Which excitation classes a density-matrix bound needs: thiazole (C₃H₃NS), (10e, 9o)

The model geometry is planar Cs, with these bond lengths in Å: C1–C2 1.36; C1–N 1.35; C2–S 1.72; C3–S 1.74; C3–N 1.28; C1–H1 1.07; C2–H2 1.07; C3–H3 1.07. Angles: N–C1–C2 115°, S–C2–C1 110°, H1–C1–C2 126°, H2–C2–C1 129°, H3–C3–N 124°. H is the Coulomb Hamiltonian of 10 electrons in the 9 natural orbitals of a ¹A′ CASSCF/cc-pVDZ solution, with 17 inner orbitals (16 a′, 1 a″) kept full. This finite model is defined by its integrals in double precision, and its lower bounds say nothing about the continuum.

Orbitals (Cs labels; main atomic weights):
1 (a″): π(C–S); S 3p 81%, C2 2p 10%
2 (a′): σ(C3–H3); H3 1s 42%, C3 2p 34%
3 (a′): σ(C3–S); S 3p 52%, C3 2p 35%
4 (a″): π(C–N); N 2p 43%, C1 2p 34%
5 (a″): π(C1–C2, C3–N); C2 2p 37%, C3 2p 32%, C1 2p 17%
6 (a″): π*(C–C, C–S, C–N); C3 2p 36%, C2 2p 27%, S 3p 14%
7 (a″): π*(C–C, C–N); C1 2p 39%, N 2p 31%
8 (a′): σ*(C3–S); S 3p 37%, C3 2p 25%, C3 2s 21%
9 (a′): σ*(C3–H3); H3 1s 51%, C3 2p 31%

The determinant Φ with occupations |222220000⟩ lies at −567.3184 hartree. E is H's lowest singlet eigenvalue, in millihartree (mEh) from there, and −E will be called the correlation energy. If operators are sorted by whether each index is filled or empty in Φ, which classes tighten the lower bound?

Energy bounds are rounded outwards (lower ones down, upper ones up). The gaps and percentages that follow come from the printed numbers.

⟨H⟩ is linear in the one- and two-electron density matrices (the moments), so its minimum under conditions that every state obeys is a lower bound, here certified in interval arithmetic. The minimizing moments are called the optimum. With annihilators a, occupations n = a†a and their total N, ⟨B†B⟩ ≥ 0 for any linear combination B of monomials aa (D), a†a† (Q) or a†a (G). For aaa (T1) or a†aa (T2), the three-electron terms cancel in ⟨B†B + BB†⟩ ≥ 0. The moments are spin-invariant, and obey the sum rules ⟨X(N − 10)⟩ = ⟨XS_z⟩ = 0 for X = 1 or a†a.

Full CI (2,676 ¹A′ functions) gives a state Ψ with the leading weights |222220000⟩ 0.905, |222111100⟩ 0.024, |222202000⟩ 0.019, |222020200⟩ 0.0087, |220220020⟩ 0.0062, |222200200⟩ 0.0054 and occupations 1.989, 1.981, 1.973, 1.948, 1.913, 0.088, 0.061, 0.028, 0.018. Ψ proves E ≤ −101.262 and is numerically exact, so a lower bound's gap to that is its own slack. DQG gives E ≥ −114.46 in 0.5 s, a gap of 13.198 mEh, or 13% of the correlation energy.

Write o for an annihilator on the filled orbitals 1, 2, 3, 4 and 5, and v for one on the empty 6, 7, 8 and 9. The column Φ has ⟨B†B⟩, or ⟨B†B + BB†⟩, in Φ for a monomial B on distinct spin orbitals. Moments are uncertified. Barring one class of monomials from the B of DQG gives:
class | monomials | Φ | E ≥ without it | factor on the gap
oo (D) | C(10,2) = 45 | 1 | −117.31 | ×1.22
ov (D) | 10×8 = 80 | 0 | −115.38 | ×1.07
vv (D) | C(8,2) = 28 | 0 | −117.36 | ×1.22
o†o† (Q) | C(10,2) = 45 | 0 | −121.8 | ×1.56
o†v† (Q) | 10×8 = 80 | 0 | −120.87 | ×1.49
v†v† (Q) | C(8,2) = 28 | 1 | −120.53 | ×1.46
o†o (G) | 10×10 = 100 | 0 | −275.6 | ×13.2
o†v (G) | 10×8 = 80 | 0 | −421 | ×24.2
v†o (G) | 8×10 = 80 | 1 | −370 | ×20.4
v†v (G) | 8×8 = 64 | 0 | −340 | ×18.1

Without vv, the optimum violates D, for example on orbitals 5 [π(C1–C2, C3–N)], 6 [π*(C–C, C–S, C–N)] and 9 [σ*(C3–H3)]. Take B₁ = a₅↓a₅↑, B₂ = a₆↓a₆↑ and B₃ = a₉↓a₉↑.
rounded mean of | Ψ | optimum
B₁†B₁ = n₅↑n₅↓ | 0.940 | 0.940
B₂†B₂ = n₆↑n₆↓ | 0.025 | 0.025
B₃†B₃ = n₉↑n₉↓ | 0.006 | 0.007
B₁†B₂ = a†₅↑a†₅↓a₆↓a₆↑ | −0.137 | −0.143
B₁†B₃ = a†₅↑a†₅↓a₉↓a₉↑ | −0.002 | −0.039
B₂†B₃ = a†₆↑a†₆↓a₉↓a₉↑ | 0.001 | −0.008
For B = B₁ + 4B₂ + 4B₃, the last column gives ⟨B†B⟩ = 0.940 + 16×0.025 + 16×0.007 − 8×0.143 − 8×0.039 − 32×0.008 = −0.260, against 0.356 in Ψ.

Without o†o†, the optimum violates Q, for example on orbitals 4 [π(C–N)] and 7 [π*(C–C, C–N)]. Take B₁ = a†₇↑a†₇↓ and B₂ = a†₄↑a†₄↓.
rounded mean of | Ψ | optimum
B₁†B₁ = (1−n₇↑)(1−n₇↓) = 1 − n₇↑ − n₇↓ + n₇↑n₇↓ | 0.954 | 0.954
B₂†B₂ = (1−n₄↑)(1−n₄↓) = 1 − n₄↑ − n₄↓ + n₄↑n₄↓ | 0.013 | 0.012
B₁†B₂ = a₇↓a₇↑a†₄↑a†₄↓ = a†₄↑a†₄↓a₇↓a₇↑ | −0.095 | −0.128
In the last column the cross term's size exceeds the Cauchy–Schwarz limit √(0.954×0.012) = 0.107. For B = B₁ + 6B₂, ⟨B†B⟩ = 0.954 + 36×0.012 − 12×0.128 = −0.150, against 0.282 in Ψ.

Without o†v, the optimum violates G, for example on orbitals 2 [σ(C3–H3)], 3 [σ(C3–S)], 8 [σ*(C3–S)] and 9 [σ*(C3–H3)]. Take B₁ = a†₈↑a₃↑, B₂ = a†₃↓a₈↓ and B₃ = a†₂↑a₉↑.
rounded mean of | Ψ | optimum
B₁†B₁ = n₃↑(1−n₈↑) = n₃↑ − n₃↑n₈↑ | 0.984 | 0.911
B₂†B₂ = (1−n₃↓)n₈↓ = n₈↓ − n₃↓n₈↓ | 0.012 | 0.081
B₃†B₃ = (1−n₂↑)n₉↑ = n₉↑ − n₂↑n₉↑ | 0.007 | 0.065
B₁†B₂ = a†₃↑a₈↑a†₃↓a₈↓ = a†₃↑a†₃↓a₈↓a₈↑ | −0.082 | −0.240
B₁†B₃ = a†₃↑a₈↑a†₂↑a₉↑ = −a†₂↑a†₃↑a₉↑a₈↑ | 0.017 | 0.227
B₂†B₃ = a†₈↓a₃↓a†₂↑a₉↑ = −a†₂↑a†₈↓a₉↑a₃↓ | −0.004 | −0.004
For B = B₁ + 2B₂ − 2B₃, the last column gives ⟨B†B⟩ = 0.911 + 4×0.081 + 4×0.065 − 4×0.240 − 4×0.227 + 8×0.004 = −0.341, against 0.696 in Ψ.

Now add one three-index class to DQG. An eigenvalue is the least value of a condition's mean square over B with coefficients of norm 1, here at the DQG optimum (– if above −10⁻⁵).
class | monomials | Φ | eigenvalue | E ≥ | gap closed
ooo (T1) | C(10,3) = 120 | 1 | – | −114.46 | 0%
oov (T1) | C(10,2)×8 = 360 | 0 | −0.0079 | −111.33 | 24%
ovv (T1) | 10×C(8,2) = 280 | 0 | −0.0054 | −112.28 | 17%
vvv (T1) | C(8,3) = 56 | 1 | – | −114.46 | 0%
o†oo (T2) | 10×C(10,2) = 450 | 0 | −0.0026 | −114.31 | 1.1%
o†ov (T2) | 10×10×8 = 800 | 0 | −0.0066 | −110.87 | 27%
o†vv (T2) | 10×C(8,2) = 280 | 1 | – | −114.46 | 0%
v†oo (T2) | 8×C(10,2) = 360 | 1 | – | −114.46 | 0%
v†ov (T2) | 8×10×8 = 640 | 0 | −0.0072 | −112.12 | 18%
v†vv (T2) | 8×C(8,2) = 224 | 0 | −0.0016 | −114.41 | 0.4%

Within o†ov, the DQG optimum violates T2, for example on orbitals 4 [π(C–N)], 5 [π(C1–C2, C3–N)], 6 [π*(C–C, C–S, C–N)] and 7 [π*(C–C, C–N)]. Take B₁ = a†₄↓a₇↑a₅↑ and B₂ = a†₄↓a₆↑a₄↑ (braces are anticommutators).
rounded mean of | Ψ | DQG
{B₁†, B₁} = (1−n₄↓)n₅↑n₇↑ + n₄↓(1−n₅↑)(1−n₇↑) = n₄↓ − n₄↓n₅↑ − n₄↓n₇↑ + n₅↑n₇↑ | 0.0325 | 0.0312
{B₂†, B₂} = n₄↑(1−n₄↓)n₆↑ + (1−n₄↑)n₄↓(1−n₆↑) | 0.0054 | −0.0002
{B₁†, B₂} = [(1−n₄↓) + n₄↓]a†₅↑a†₇↑a₆↑a₄↑ = a†₅↑a†₇↑a₆↑a₄↑ | −0.0116 | −0.0107
The last column's −0.0002 for B₂ is already impossible, and the cross term makes it worse. For B = B₁ + 2B₂, ⟨B†B + BB†⟩ = 0.0312 − 4×0.0002 − 4×0.0107 = −0.0124, against 0.0077 in Ψ. Alone, this 2×2 block gives E ≥ −114.24, closing 1.7% of the gap.

Two classes in the same B also bring their cross terms. The best six of the 21 pairs within T1 or T2:
pair | their separate shares | E ≥ | gap closed
o†oo with v†ov | 1.1% and 18% | −108.26 | 47%
oov with ovv | 24% and 17% | −108.46 | 45%
o†ov with v†vv | 27% and 0.4% | −108.46 | 45%
o†ov with v†ov | 27% and 18% | −108.60 | 44%
o†ov with v†oo | 27% and 0% | −108.91 | 42%
ooo with ovv | 0% and 17% | −109.41 | 38%

Across o†oo and v†ov, the DQG optimum violates T2, for example on orbitals 4 [π(C–N)], 5 [π(C1–C2, C3–N)] and 7 [π*(C–C, C–N)]. Take B₁ = a†₄↓a₅↑a₄↑ and B₂ = a†₇↓a₇↑a₅↑.
rounded mean of | Ψ | DQG
{B₁†, B₁} = n₄↑(1−n₄↓)n₅↑ + (1−n₄↑)n₄↓(1−n₅↑) = n₄↓ − n₄↑n₄↓ + n₄↑n₅↑ − n₄↓n₅↑ | 0.0039 | 0.0021
{B₂†, B₂} = n₅↑n₇↑(1−n₇↓) + (1−n₅↑)(1−n₇↑)n₇↓ | 0.0076 | 0.0002
{B₁†, B₂} = −[n₅↑ + (1−n₅↑)]a†₄↑a†₇↓a₇↑a₄↓ = −a†₄↑a†₇↓a₇↑a₄↓ | −0.0041 | −0.0050
In the last column the cross term's size exceeds the Cauchy–Schwarz limit √(0.0021×0.0002) = 0.0006. For B = B₁ + B₂, ⟨B†B + BB†⟩ = 0.0021 + 0.0002 − 2×0.0050 = −0.0077, against 0.0033 in Ψ. Alone, this 2×2 block gives E ≥ −114.11, closing 2.7% of the gap.

Across oov and ovv, the DQG optimum violates T1, for example on orbitals 4 [π(C–N)], 5 [π(C1–C2, C3–N)], 6 [π*(C–C, C–S, C–N)] and 7 [π*(C–C, C–N)]. Take B₁ = a₆↓a₆↑a₄↑, B₂ = a₇↓a₇↑a₄↑ and B₃ = a₇↓a₅↑a₄↑.
rounded mean of | Ψ | DQG
{B₁†, B₁} = n₄↑n₆↑n₆↓ + (1−n₄↑)(1−n₆↑)(1−n₆↓) = 1 − n₄↑ − n₆↑ − n₆↓ + n₄↑n₆↑ + n₄↑n₆↓ + n₆↑n₆↓ | 0.0303 | 0.0283
{B₂†, B₂} = n₄↑n₇↑n₇↓ + (1−n₄↑)(1−n₇↑)(1−n₇↓) | 0.0088 | 0.0112
{B₃†, B₃} = n₄↑n₅↑n₇↓ + (1−n₄↑)(1−n₅↑)(1−n₇↓) | 0.0048 | −0.0002
{B₁†, B₂} = [n₄↑ + (1−n₄↑)]a†₆↑a†₆↓a₇↓a₇↑ = a†₆↑a†₆↓a₇↓a₇↑ | 0.0155 | 0.0175
{B₁†, B₃} = [n₄↑ + (1−n₄↑)]a†₆↑a†₆↓a₇↓a₅↑ = a†₆↑a†₆↓a₇↓a₅↑ | −0.0006 | 0.0009
{B₂†, B₃} = [n₄↑n₇↓ − (1−n₄↑)(1−n₇↓)]a†₇↑a₅↑ = −(1 − n₄↑ − n₇↓)a†₇↑a₅↑ | −0.0005 | −0.0019
The last column's −0.0002 for B₃ is already impossible, and the cross terms make it worse. For B = B₁ − 2B₂ − 2B₃, ⟨B†B + BB†⟩ = 0.0283 + 4×0.0112 − 4×0.0002 − 4×0.0175 − 4×0.0009 − 8×0.0019 = −0.0165, against 0.0211 in Ψ. Alone, this 3×3 block gives E ≥ −114.39, closing 0.5% of the gap.

From the best pair, classes are added according to the eigenvalue that they expose at the last optimum.
added | eigenvalue | spin-adapted operators | E ≥ | gap over −E | DQG gap closed | seconds
o†oo, v†ov | −0.0098 | 415 | −108.26 | 6.9% | 47% | 1.2
o†vv | −0.0067 | 525 | −106.00 | 4.7% | 64% | 1.7
o†ov | −0.0038 | 825 | −103.57 | 2.3% | 83% | 5.8
v†vv | −0.00071 | 913 | −102.514 | 1.2% | 91% | 7.5
v†oo | −0.00039 | 1053 | −101.715 | 0.45% | 97% | 11
ooo, oov, ovv, vvv | not calculated | 1377 | −101.708 | 0.44% | 97% | 11

With 30% of the operators, o†oo and v†ov bring 49% of what all of T1 and T2 bring.